Grand potential of free fermions on the body-centred cubic lattice with second neighbours at T = 1

The infinite body-centred cubic lattice with second neighbours has a site at each integer (r₁,r₂,r₃). Sites that differ by (1,0,0), (0,1,0), (0,0,1) or (1,1,1) share a bond of type 1, and those that differ by (1,1,0), (1,0,1) or (0,1,1) share a bond of type 2. Spinless fermions hop with the one-particle matrix h, whose elements are −3 on type 1 and −1 on type 2, with site energies 2 measured from the chemical potential. With Boltzmann's constant 1, bound W = 1 − T ln 2 − Ω, where Ω is the grand potential per site.

Bounds are rounded outwards (lower ones down, upper ones up), and the gaps between them come from the printed numbers.

Over h's eigenvalues ε, Ω = ⟨ε⟩/2 − T⟨ln 2cosh(ε/2T)⟩. So W is the mean of g(x) = ln cosh((1/2)√x) over the spectrum of x = h². As a sum of T ln(1 + x/ν²) over Matsubara frequencies ν, g has derivatives of alternating sign. The largest absolute row sum of h is 32, so x ≤ 1024.

Summing the squares in a row of hᵏ gives the diagonal of h²ᵏ.
h²: 8×3² + 2² + 6×1² = 82; h⁴: 82² + 6×32² + 12×20² + 8×9² + 32×6² + 6×1² = 19474; h⁶: 8×765² + 24×252² + 6×243² + 172² + 12×150² + 8×114² + 6×102² + 24×99² + 24×57² + 32×27² + 24×9² + 6×1² = 7364644.

For k = 0, 1, …, the moments mₖ = ⟨xᵏ⟩ begin 1, 82, 19474, 7364644, 3506771986, 1902410846692. The means of (1024 − x)xᵏ begin 942, 64494, 12576732, 4034623470, 1688523666972.

A Gauss, Radau or Lobatto rule replaces the spectrum by a few weighted nodes with the same moments up to order K, fixing none, one or both ends of x's range as nodes. The others are the roots of a polynomial that is orthogonal under the weight which vanishes at those ends. The rule integrates a Hermite interpolant of g, whose remainder has one sign, so rules with a node at 0 give lower bounds and the others upper bounds.
K = 1: Lobatto gives (471/512) g(0) + (41/512) g(1024), so W ≥ 1.225.
   Gauss gives g(82), so W ≤ 3.835.
K = 2: Radau gives 0.6547 g(0) + 0.3453 g(9737/41), so W ≥ 2.421.
   Radau gives 0.985835 g(68.465) + 0.0141649 g(1024) ≈ 3.3955 + 0.2168, so W ≤ 3.613.
K = 3: Lobatto gives 0.5969 g(0) + 0.398951 g(195.006) + 0.004104 g(1024) ≈ 0 + 2.5090 + 0.0628, so W ≥ 2.571.
   Gauss, from the roots of 2125x² − 961296x + 37444022, gives 0.8937 g(43.05) + 0.1063 g(409.3) ≈ 2.314 + 1.002, so W ≤ 3.316.
K = 4: Radau, from the roots of x² − 641.56x + 62551, gives 0.4703 g(0) + 0.4837 g(119.9) + 0.046006 g(521.65) ≈ 0 + 2.313 + 0.493, so W ≥ 2.806.
   Radau, from the roots of x² − 388.86x + 13272, gives 0.8617 g(37.81) + 0.1370 g(351.1) + 0.001295 g(1024) ≈ 2.054 + 1.189 + 0.020, so W ≤ 3.263.

Gaps are relative to the last row's midpoint, W ≈ 3.06, and some odd K are skipped.
K | W ≥ | W ≤ | gap/W
5 | 2.857 | 3.177 | 10%
6 | 2.953 | 3.160 | 6.8%
7 | 2.973 | 3.124 | 4.9%
8 | 3.010 | 3.115 | 3.4%
10 | 3.035 | 3.092 | 1.9%
12 | 3.047 | 3.079 | 1.0%
14 | 3.053 | 3.072 | 0.62%
These rules and 14 exact moments took 0.2 s. The high-temperature series begins with about 10.25 − 101.4 + 2557 − 92409 ≈ −89943, with growing terms. At K = 8, knowing only x ≤ 2048 gives W ≤ 3.120, and having no ceiling W ≤ 3.124, which multiply the gap by 1.0 and 1.1.

Now reverse the hopping's sign on the (1,0,0) and (0,1,0) bonds.
h²: 8×3² + 2² + 6×1² = 82; h⁴: 82² + 4×40² + 2×32² + 4×20² + 8×18² + 8×16² + 8×9² + 24×6² + 6×1² = 22930.
The moments become 1, 82, 22930, 9472804, 4727113234, 2629207439332, …, first differing at m₂. With the same K for both models, it takes K = 6 to prove that this raises Ω, by W ≤ 2.945 against the old bound, W ≥ 2.953.